Local energies for hard-core bosons on a strip of three triangles

The bonds ⟨ij⟩ are 1–2, 1–3, 2–3, 2–4, 3–4, 3–5, 4–5. N bosons, at most one to a site, have H = Σ [V nᵢnⱼ − t(bᵢ†bⱼ + bⱼ†bᵢ)]. Enclose the lowest eigenvalue E₀ for
  (a) N = 2; t = 3 on 2–3, 3–4 and 1 elsewhere; V = −4 on 2–4, −1 on 2–3, 3–4 and 8 elsewhere
  (b) N = 2; t = 1; V = 4

Bounds are rounded outwards (lower ones down, upper ones up). Percentages come from the rounded numbers as printed.

(a) No off-diagonal element is positive, so by Perron–Frobenius some ground state is nonnegative and has every symmetry. Up to the site permutation (1 5)(2 4), the amplitudes (with their weights) are ψ₁ on 11000 (2), ψ₂ on 10100 (2), ψ₃ on 10010 (2), ψ₄ on 10001 (1), ψ₅ on 01100 (2), ψ₆ on 01010 (1). The weight w counts the configurations that share an amplitude. H is symmetric for the squared norm Σ wψ², and ⟨H⟩ = Σ wψ(Hψ)/Σ wψ². On the amplitudes, H acts as
  (Hψ)₁ = 8ψ₁ − 3ψ₂ − ψ₃ − ψ₅
  (Hψ)₂ = −3ψ₁ + 8ψ₂ − 3ψ₃ − ψ₄ − ψ₅
  (Hψ)₃ = −ψ₁ − 3ψ₂ − ψ₄ − ψ₅ − ψ₆
  (Hψ)₄ = −2ψ₂ − 2ψ₃
  (Hψ)₅ = −ψ₁ − ψ₂ − ψ₃ − 2ψ₅ − 3ψ₆
  (Hψ)₆ = −2ψ₃ − 6ψ₅ − 4ψ₆
The row sums are 3, 0, −7, −4, −8, −12, so E₀ ≥ −12 (Gershgorin).

For any positive ψ, the lowest level is a weighted average of the entry-by-entry ratios Hψ/ψ, as the overlap of ψ with that nonnegative ground state shows. So the least ratio is a lower bound (Barta), while ⟨H⟩ is an upper bound. ψ = (1, 1, 2, 1, 3, 5) gives Hψ = (0, −5, −13, −6, −25, −42), with ratios of about 0, −5, −6.5, −6, −8.33, −8.4. The least gives E₀ ≥ −42/5 = −8.4, and ⟨H⟩ = (−10 − 52 − 6 − 150 − 210)/(2 + 2 + 8 + 1 + 18 + 25) = −107/14 ≤ −7.6428.

ψ = (2, 3, 5, 2, 10, 17) gives Hψ = (−8, −9, −40, −16, −81, −138), with ratios of about −4, −3, −8, −8, −8.1, −8.12. The least gives E₀ ≥ −138/17 ≥ −8.1177, and ⟨H⟩ = (−32 − 54 − 400 − 32 − 1620 − 2346)/(8 + 18 + 50 + 4 + 200 + 289) = −4484/569 ≤ −7.8804.

ψ = (2, 3, 7, 3, 15, 26) gives Hψ = (−15, −21, −55, −20, −120, −208), with ratios of about −7.5, −7, −7.86, −6.67, −8, −8. The least gives E₀ ≥ −8, and ⟨H⟩ = (−60 − 126 − 770 − 60 − 3600 − 5408)/(8 + 18 + 98 + 9 + 450 + 676) ≤ −7.9618.

Hence −8 ≤ E₀ ≤ −7.9618, a gap of 0.96% of the trial energy's depth below the best unsymmetrized configuration (at −4). Numerically (uncertified) E₀ ≈ −7.9659, so the lower bound has 89% of the slack.

(b) Now
  (Hψ)₁ = 4ψ₁ − ψ₂ − ψ₃ − ψ₅
  (Hψ)₂ = −ψ₁ + 4ψ₂ − ψ₃ − ψ₄ − ψ₅
  (Hψ)₃ = −ψ₁ − ψ₂ − ψ₄ − ψ₅ − ψ₆
  (Hψ)₄ = −2ψ₂ − 2ψ₃
  (Hψ)₅ = −ψ₁ − ψ₂ − ψ₃ + 3ψ₅ − ψ₆
  (Hψ)₆ = −2ψ₃ − 2ψ₅ + 4ψ₆
The row sums are 1, 0, −5, −4, −1, 0, so E₀ ≥ −5.

ψ = (1, 1, 2, 2, 1, 1) gives Hψ = (0, −2, −6, −6, −2, −2), with ratios 0, −2, −3, −3, −2, −2. The least gives E₀ ≥ −3, and ⟨H⟩ = (−4 − 24 − 12 − 4 − 2)/(2 + 2 + 8 + 4 + 2 + 1) = −46/19 ≤ −2.4210.

ψ = (4, 6, 14, 15, 6, 6) gives Hψ = (−10, −15, −37, −40, −12, −16), with ratios of about −2.5, −2.5, −2.64, −2.67, −2, −2.67. The least gives E₀ ≥ −8/3 ≥ −2.6667, and ⟨H⟩ = (−80 − 180 − 1036 − 600 − 144 − 96)/(32 + 72 + 392 + 225 + 72 + 36) = −2136/829 ≤ −2.5765.

ψ = (14, 21, 50, 55, 19, 21) gives Hψ = (−34, −54, −130, −142, −49, −54), with ratios of about −2.43, −2.57, −2.6, −2.58, −2.58, −2.57. The least gives E₀ ≥ −13/5 = −2.6, and ⟨H⟩ = (−952 − 2268 − 13000 − 7810 − 1862 − 1134)/(392 + 882 + 5000 + 3025 + 722 + 441) ≤ −2.5832.

Hence −2.6 ≤ E₀ ≤ −2.5832, a gap of 0.65% of the trial energy's depth below the best unsymmetrized configuration (at 0). Numerically E₀ ≈ −2.5834, so the lower bound has 99% of the slack.